Ground-state energy of soft matter in the plane with the dome-shaped repulsion max(0, 1 − (r/1.3)²)³

Identical classical particles lie in the plane at mean density 1, with the pair energy v(r) = max(0, 1 − (r/1.3)²)³. They may coincide. Bound e₀, the infimum of the energy per particle e over all periodic configurations, with any cell and any number of particles in it.

Bounds are rounded outwards (lower ones down, upper ones up) after allowing for numerical error, which can move even a round value. Unless stated otherwise, gaps come from the printed bounds.

Poisson summation gives, for any smooth and rapidly falling radial h,
e = [ĥ(0) − h(0)]/2 + ½ Σ n (v − h)(r) + ½ Σ m ĥ(k),
where n is the mean number of partners at distance r, m ≥ 0 is the Bragg intensity at |k| > 0 (1 for each reciprocal vector of a lattice), and transforms use exp(−2πik·x). The first term is Cohn and Kumar's bound if h ≤ v and ĥ ≥ 0. Numerically v̂(0) = 1.327, and v̂ dips to −0.021 at k = 1.08, so h = v isn't allowed. The triangular crystal has its first Bragg shell at 1.075, and putting that at the dip would take (1.075/1.08)² = 0.99 particles per site.

The best trial crystal from a wider scan, and four of its rivals, with each pair on a site costing v(0) = 1. Both v and e use the unrounded r, and e covers all shells, with the tail bounded.
crystal | per site | first three r (n) on other sites | v(r) | e, at most
triangular | 1 | 1.075 (6), 1.861 (6), 2.149 (6) | 0.0318, 0, 0 | 0.095335
square | 1 | 1 (4), 1.414 (4), 2 (4) | 0.0681, 0, 0 | 0.1362
kagome | 1 | 0.931 (4), 1.612 (4), 1.861 (6) | 0.116, 0, 0 | 0.232
triangular | 2 | 1.52 (12), 2.632 (12), 3.039 (12) | 0, 0, 0 | 0.501
square | 2 | 1.414 (8), 2 (8), 2.828 (8) | 0, 0, 0 | 0.501

A certificate of degree 3. With x = πr² and y = πk², the transform takes x, x², x³ times e⁻ˣ to 1 − y, 2 − 4y + y², 6 − 18y + 9y² − y³ times e⁻ʸ. So
h = (0.9998 + 0.1654x + 0.1866x² − 0.06007x³) e⁻ˣ has
ĥ = (1.17798 + 0.16946y − 0.35403y² + 0.06007y³) e⁻ʸ.
Interval arithmetic proves h ≤ v and ĥ ≥ 0. It's nearly tight at r = 0 (v = 1.000, h = 0.9998), r = 1.09 (v = 0.02619, h = 0.02616) and k = 1.07 (ĥ = 7.1×10⁻⁵). With ĥ(0) = 1.17798 it gives e₀ ≥ 0.0890.

Higher degrees, verified in the same way, with the best of five widths. Gaps are relative to the upper bound. The shells (uncertified) are the first with a weight over 0.001 in the relaxed optimum, the cheapest n, m ≥ 0 that obey Poisson's formula to that degree. No configuration need have them.
degree | x/πr² | r (n) | k (m) | lower bound | gap | seconds (for that width)
3 | 1 | 0 (0.016), 1.092 (6.36) | 1.075 (6.26) | 0.08927 | 6.4% | 0.08
7 | 1 | 0 (0.015), 1.084 (6.12), 1.935 (9.46) | 1.067 (6.03), 1.906 (9.32) | 0.094581 | 0.79% | 0.1
15 | 1 | 0 (0.015), 1.083 (6.09), 1.876 (6.16) | 1.067 (6), 1.849 (6.07) | 0.095163 | 0.18% | 0.2
27 | 1 | 0 (0.015), 1.083 (6.09), 1.875 (6.09) | 1.067 (6), 1.847 (6) | 0.095172 | 0.17% | 0.4
Degree 41 gave no better verified bound. So 0.095172 ≤ e₀ ≤ 0.095335.

The gap, from unrounded values, shell by shell in the best trial state:
shell | n or m | share of gap
r = 1.075 | 6 | 39.9%
r = 1.861 | 6 | 3.2%
r = 2.149 | 6 | 1.0%
k = 1.075 | 6 | 52.3%
k = 1.861 | 6 | 2.3%
k = 2.149 | 6 | 1.1%
Farther shells supply 0.2%.

The last h also proves e₀ ≥ 0.595172ρ − 0.5 at every density ρ.